Eight protons and nine neutrons in the 0g9/2 shell with an attraction in J = 6 pairs alone: bounds on the lowest I = 19/2, T = 1/2 level

Eight protons and nine neutrons occupy one j = 9/2 orbit, a finite basis of 20 states. In MeV,
H = −n₆,
where n_J counts the pairs of angular momentum J = 0, …, 9 (isospin 1 for even J, 0 for odd). The lowest level thus has as many J = 6 pairs as its quantum numbers permit. Bound E, the lowest of the two levels with total spin I = 19/2 and isospin T = 1/2.

After allowing for any numerical error, bounds are rounded outwards (lower ones down, upper ones up). The percentage comes from the printed numbers.

⟨H⟩ depends only on the mean n_J ≥ 0, so minimizing it under any conditions that every state obeys bounds E from below. There are 17·16/2 = 136 pairs, so E ≥ 136·(−1) = −136. Written as a sum over pairs, T² fixes Y = n₀ + n₂ + n₄ + n₆ + n₈ at T(T + 1)/2 + 3·17·15/8 = 96. Likewise I² fixes X = 2 n₁ + 6 n₂ + 12 n₃ + 20 n₄ + 30 n₅ + 42 n₆ + 56 n₇ + 72 n₈ + 90 n₉ at I(I + 1) + 17·15·j(j + 1) = 399/4 + 25245/4 = 6411. These sum rules give −96.000, at n₆ = 96, n₇ ≈ 35.91 and n₉ = 139/34.

The square of the rank-k multipole operator (k = 2, …, 9) can't be negative. Recoupled into pairs, it is G_k = 17 + 2 Σ R_k(J) n_J ≥ 0, with R_k(J) = −10(−1)^J{9/2 9/2 J; 9/2 9/2 k} (a 6j symbol). The isovector one (k ≥ 1) is G′_k = 51 + 2 (Σ_(J even) − 3 Σ_(J odd)) R_k(J) n_J ≥ 0. The three holes form pairs too. In a channel of w = 2J + 1 (singlet) or 3(2J + 1) (triplet) states, reordering the operators counts h_J = n_J + w(1 − 2·17/20) ≥ 0 of them, so n₀ ≥ 21/10, n₁ ≥ 21/10, n₂ ≥ 21/2, n₃ ≥ 49/10, n₄ ≥ 189/10, n₅ ≥ 77/10, n₆ ≥ 273/10, n₇ ≥ 21/2, n₈ ≥ 357/10 and n₉ ≥ 133/10. The SO(5) quasi-spin Casimir gives n₀ = [(17 − v)(9 − v)/4 + t(t + 1) − 3/4]/10 at seniority v and reduced isospin t. State counting allows (v, t) = (3, 1/2), so n₀ = 21/10.

Of these 28 inequalities the minimum violates 15. Each step imposes the violated one that raises the bound most. Only the closest runners-up are named, and bounds come from the unrounded minima.
1. Imposing n₈ ≥ 357/10 gives E ≥ −60.300, at n₅ = 466/13, n₆ = 603/10, n₇ = 54/13 and n₈ = 357/10. In its place, G₆ (which was −44) would give −75.721, G₇ (which was −31) would give −76.071 and n₄ ≥ 189/10 would give −77.100.
2. Imposing n₄ ≥ 189/10 gives E ≥ −41.400, at n₄ = 189/10, n₅ ≈ 19.85, n₆ = 207/5, n₇ ≈ 20.15 and n₈ = 357/10. In its place, n₂ ≥ 21/2 would give −49.800, G₆ (which was −29) would give −53.045 and n₀ ≥ 21/10 would give −58.200.
3. Imposing n₂ ≥ 21/2 gives E ≥ −30.900, at n₂ = 21/2, n₄ = 189/10, n₅ ≈ 5.32, n₆ = 309/10, n₇ ≈ 34.68 and n₈ = 357/10. In its place, n₀ ≥ 21/10 would give −39.300.
4. Imposing n₀ ≥ 21/10 gives E ≥ −28.8000, at n₀ = 21/10, n₂ = 21/2, n₄ = 189/10, n₅ = 25/13, n₆ = 144/5, n₇ = 495/13 and n₈ = 357/10. In its place, n₁ ≥ 21/10 would give no gain.
5. Imposing n₁ ≥ 21/10 gains nothing, but moves the minimum to n₀ = 21/10, n₁ = 21/10, n₂ = 21/2, n₄ = 189/10, n₆ = 144/5, n₇ ≈ 36.04, n₈ = 357/10 and n₉ ≈ 1.86.
6. Imposing n₃ ≥ 49/10 gains nothing, but moves the minimum to n₀ = 21/10, n₁ = 21/10, n₂ = 21/2, n₃ = 49/10, n₄ = 189/10, n₆ = 144/5, n₇ = 843/34, n₈ = 357/10 and n₉ = 279/34.
7. Imposing n₅ ≥ 77/10 gains nothing, but moves the minimum to n₀ = 21/10, n₁ = 21/10, n₂ = 21/2, n₃ = 49/10, n₄ = 189/10, n₅ = 77/10, n₆ = 144/5, n₇ = 381/34, n₈ = 357/10 and n₉ ≈ 14.09.
Now all 28 hold. The linear program's multipliers give a certificate, in which no term after the first is negative in this sector. Using Σ n_J = 136,
H = −28.8 + h₈ + h₄ + h₂ + h₀ − (Y − 96) ≥ −28.8.
Leaving out one group at a time, the linear program falls to −32.287 without the hole pairs, and can spare seniority, the G′_k, the even-rank G_k or the odd-rank G_k.

Trial states in this sector bound E from above. One of greatest G₂, with n_J ≈ 2.10, 2.10, 10.50, 4.90, 18.90, 8.32, 28.35, 10.52, 36.15, 14.17, gives E ≤ −28.347. The best I = 19/2, T = 1/2 vector in 6 determinants (20 ms), with n_J ≈ 2.10, 2.10, 10.50, 4.90, 18.90, 7.83, 28.80, 10.98, 35.70, 14.19, gives E ≤ −28.7999. Before rounding, the best vector is within 10⁻⁶ MeV of the linear program (3 ms), so −28.8000 ≤ E ≤ −28.7999 MeV. The sum rules alone fell short by 6300% of the 1.0666 MeV of binding below −27.7333, the mean energy of all T = 1/2 states.

Nearby spins have these numbers of levels, lower bound and upper bound.
I | levels | linear program | E ≤
11/2 | 3 | −28.80 | −28.63
13/2 | 3 | −28.80 | −28.41
15/2 | 2 | −28.80 | −27.84
17/2 | 2 | −28.80 | −28.54
19/2 | 2 | −28.80 | −28.79
21/2 | 1 | −28.80 | −28.44
23/2 | 1 | −28.14 | −27.29
25/2 | 1 | −27.30 | −27.29
The lowest T = 1/2 level lies at or below −28.79. Run on all 13 possible spins, listed or not, the linear program leaves I ≤ 21/2 for it, the least bound among the rest being −28.14 at I = 23/2.